Consistent marginals for the spin-½ XXZ J₁–J₃ chain

Each site n ∈ ℤ has a spin Sₙ of length ½ (ħ = 1), and

H = Σₙ [SˣₙSˣₙ₊₁ + SʸₙSʸₙ₊₁ + 2 SᶻₙSᶻₙ₊₁ + 0.5 (SˣₙSˣₙ₊₃ + SʸₙSʸₙ₊₃) + SᶻₙSᶻₙ₊₃].

Bound the ground-state energy per site, e, by requiring a cluster's density matrix to look translation invariant.

Gaps and percentages come from the printed, rounded numbers, unless stated otherwise.

On S₁…S₇, sharing each term equally among its copies gives

K = (1/6) (Sˣ₁Sˣ₂ + Sʸ₁Sʸ₂ + Sˣ₂Sˣ₃ + Sʸ₂Sʸ₃ + Sˣ₃Sˣ₄ + Sʸ₃Sʸ₄ + Sˣ₄Sˣ₅ + Sʸ₄Sʸ₅ + Sˣ₅Sˣ₆ + Sʸ₅Sʸ₆ + Sˣ₆Sˣ₇ + Sʸ₆Sʸ₇) + (1/3) (Sᶻ₁Sᶻ₂ + Sᶻ₂Sᶻ₃ + Sᶻ₃Sᶻ₄ + Sᶻ₄Sᶻ₅ + Sᶻ₅Sᶻ₆ + Sᶻ₆Sᶻ₇) + (1/8) (Sˣ₁Sˣ₄ + Sʸ₁Sʸ₄ + Sˣ₂Sˣ₅ + Sʸ₂Sʸ₅ + Sˣ₃Sˣ₆ + Sʸ₃Sʸ₆ + Sˣ₄Sˣ₇ + Sʸ₄Sʸ₇) + (1/4) (Sᶻ₁Sᶻ₄ + Sᶻ₂Sᶻ₅ + Sᶻ₃Sᶻ₆ + Sᶻ₄Sᶻ₇),

whose translates add up to H. The sectors of K begin at −0.8575 for total Sᶻ = ±½ (35 states), −0.457 for ±3/2 (21), 0.042 for ±5/2 (7) and 0.75 for ±7/2 (1). So e ≥ −0.8575 (bounds are verified and rounded outwards). Averaged over translations, the true state has the same reduced density matrix (marginal) on S₁…S₆ and S₂…S₇, and minimizing ⟨K⟩ under that condition raises the bound to −0.8419. To see what matters, each row below requires one more operator to have the same mean on all its copies in the cluster. Each was picked for its gain and simplicity, from up to 13 tried at that step.

operator | copies' means in the previous optimal density matrix | e ≥ | part of the full gain so far | lost if only this row is dropped (from unrounded values)
SᶻₙSᶻₙ₊₁ | −0.224, −0.210, −0.211, −0.211, −0.210, −0.224 | −0.8525 | 32% | 44%
SˣₙSˣₙ₊₁ + SʸₙSʸₙ₊₁ | −0.191, −0.175, −0.132, −0.132, −0.175, −0.191 | −0.8483 | 59% | 53%
SᶻₙSᶻₙ₊₃ | −0.199, −0.205, −0.205, −0.199 | −0.8451 | 79% | 15%
SˣₙSˣₙ₊₂ + SʸₙSʸₙ₊₂ | 0.046, 0.053, 0.051, 0.053, 0.046 | −0.8435 | 90% | 11%

The multipliers of these conditions add terms that cancel between translates. Rounded, they give the certificate

K′ = 0.12 (Sˣ₁Sˣ₂ + Sʸ₁Sʸ₂) + 0.02 (Sˣ₂Sˣ₃ + Sʸ₂Sʸ₃) + 0.36 (Sˣ₃Sˣ₄ + Sʸ₃Sʸ₄) + 0.36 (Sˣ₄Sˣ₅ + Sʸ₄Sʸ₅) + 0.02 (Sˣ₅Sˣ₆ + Sʸ₅Sʸ₆) + 0.12 (Sˣ₆Sˣ₇ + Sʸ₆Sʸ₇) − 0.22 Sᶻ₁Sᶻ₂ + 0.6 Sᶻ₂Sᶻ₃ + 0.62 Sᶻ₃Sᶻ₄ + 0.62 Sᶻ₄Sᶻ₅ + 0.6 Sᶻ₅Sᶻ₆ − 0.22 Sᶻ₆Sᶻ₇ + 0.12 (Sˣ₁Sˣ₄ + Sʸ₁Sʸ₄) + 0.13 (Sˣ₂Sˣ₅ + Sʸ₂Sʸ₅) + 0.13 (Sˣ₃Sˣ₆ + Sʸ₃Sʸ₆) + 0.12 (Sˣ₄Sˣ₇ + Sʸ₄Sʸ₇) + 0.54 Sᶻ₁Sᶻ₄ − 0.04 Sᶻ₂Sᶻ₅ − 0.04 Sᶻ₃Sᶻ₆ + 0.54 Sᶻ₄Sᶻ₇ − 0.22 (Sˣ₁Sˣ₃ + Sʸ₁Sʸ₃) + 0.2 (Sˣ₂Sˣ₄ + Sʸ₂Sʸ₄) + 0.04 (Sˣ₃Sˣ₅ + Sʸ₃Sʸ₅) + 0.2 (Sˣ₄Sˣ₆ + Sʸ₄Sʸ₆) − 0.22 (Sˣ₅Sˣ₇ + Sʸ₅Sʸ₇).

The sectors of K′ begin at −0.8436 for total Sᶻ = ±½, −0.751 for ±3/2, −0.526 for ±5/2 and 0.75 for ±7/2. So e ≥ −0.8436. The last row's −0.8435 uses the multipliers before rounding, and the full −0.8419 uses all the conditions, in separate certificates.

Matrix-product states of bond dimension χ give e ≤ −0.811 (χ = 2), −0.825 (χ = 4) and −0.827 (χ = 8 to 32). The best product state found has −0.7500, so the correlation energy is about 0.0770. The table's three lower bounds impose no condition, equal means for the terms of H, and equal marginals. The gap from the third to −0.827 is given relative to the correlation energy.

cluster | states | no condition | terms of H | marginals | gap | time
S₁…S₄ | 16 | −1.033 | −1.025 | −1.025 | 257% | 0.3 s
S₁…S₅ | 32 | −0.886 | −0.886 | −0.884 | 74% | 0.05 s
S₁…S₆ | 64 | −0.900 | −0.884 | −0.884 | 74% | 0.07 s
S₁…S₇ | 128 | −0.8575 | −0.845 | −0.8419 | 19% | 0.1 s
S₁…S₈ | 256 | −0.865 | −0.843 | −0.8419 | 19% | 2 s

Hence −0.8419 ≤ e ≤ −0.827. The lower bound comes from the marginals on S₁…S₈, by a separate certificate that is not printed. On S₁…S₈, operators outside H close 7% of the gap left at −0.843.

uncertified mean | optimum on 7 spins | on 8 | trial state
SˣₙSˣₙ₊₁ + SʸₙSʸₙ₊₁ | −0.164 | −0.164 | −0.131
SᶻₙSᶻₙ₊₁ | −0.217 | −0.217 | −0.227
SˣₙSˣₙ₊₃ + SʸₙSʸₙ₊₃ | −0.091 | −0.091 | −0.057
SᶻₙSᶻₙ₊₃ | −0.199 | −0.199 | −0.213
SˣₙSˣₙ₊₂ + SʸₙSʸₙ₊₂ | 0.050 | 0.050 | 0.031

The optimum has entropy 1.00 bits on S₁…S₇ but 1.27 on S₁…S₆, a drop that no translation-invariant state can have. On S₁…S₈ the drop is 1.0 bits.

With coefficient g on O = SᶻₙSᶻₙ₊₃, equal marginals within S₁…S₇ and freshly optimized trial states with χ ≤ 16 give:

g | e ≥ | e ≤ | product state | gap | ⟨O⟩ at the optimum | in the trial state
0.25 | −0.714 | −0.685 | −0.563 | 24% | −0.134 | −0.149
0.5 | −0.751 | −0.727 | −0.625 | 24% | −0.162 | −0.182
1 | −0.8419 | −0.827 | −0.7500 | 19% | −0.199 | −0.213
1.5 | −0.9468 | −0.9376 | −0.8750 | 15% | −0.219 | −0.227
2 | −1.0590 | −1.0528 | −1.0000 | 12% | −0.229 | −0.234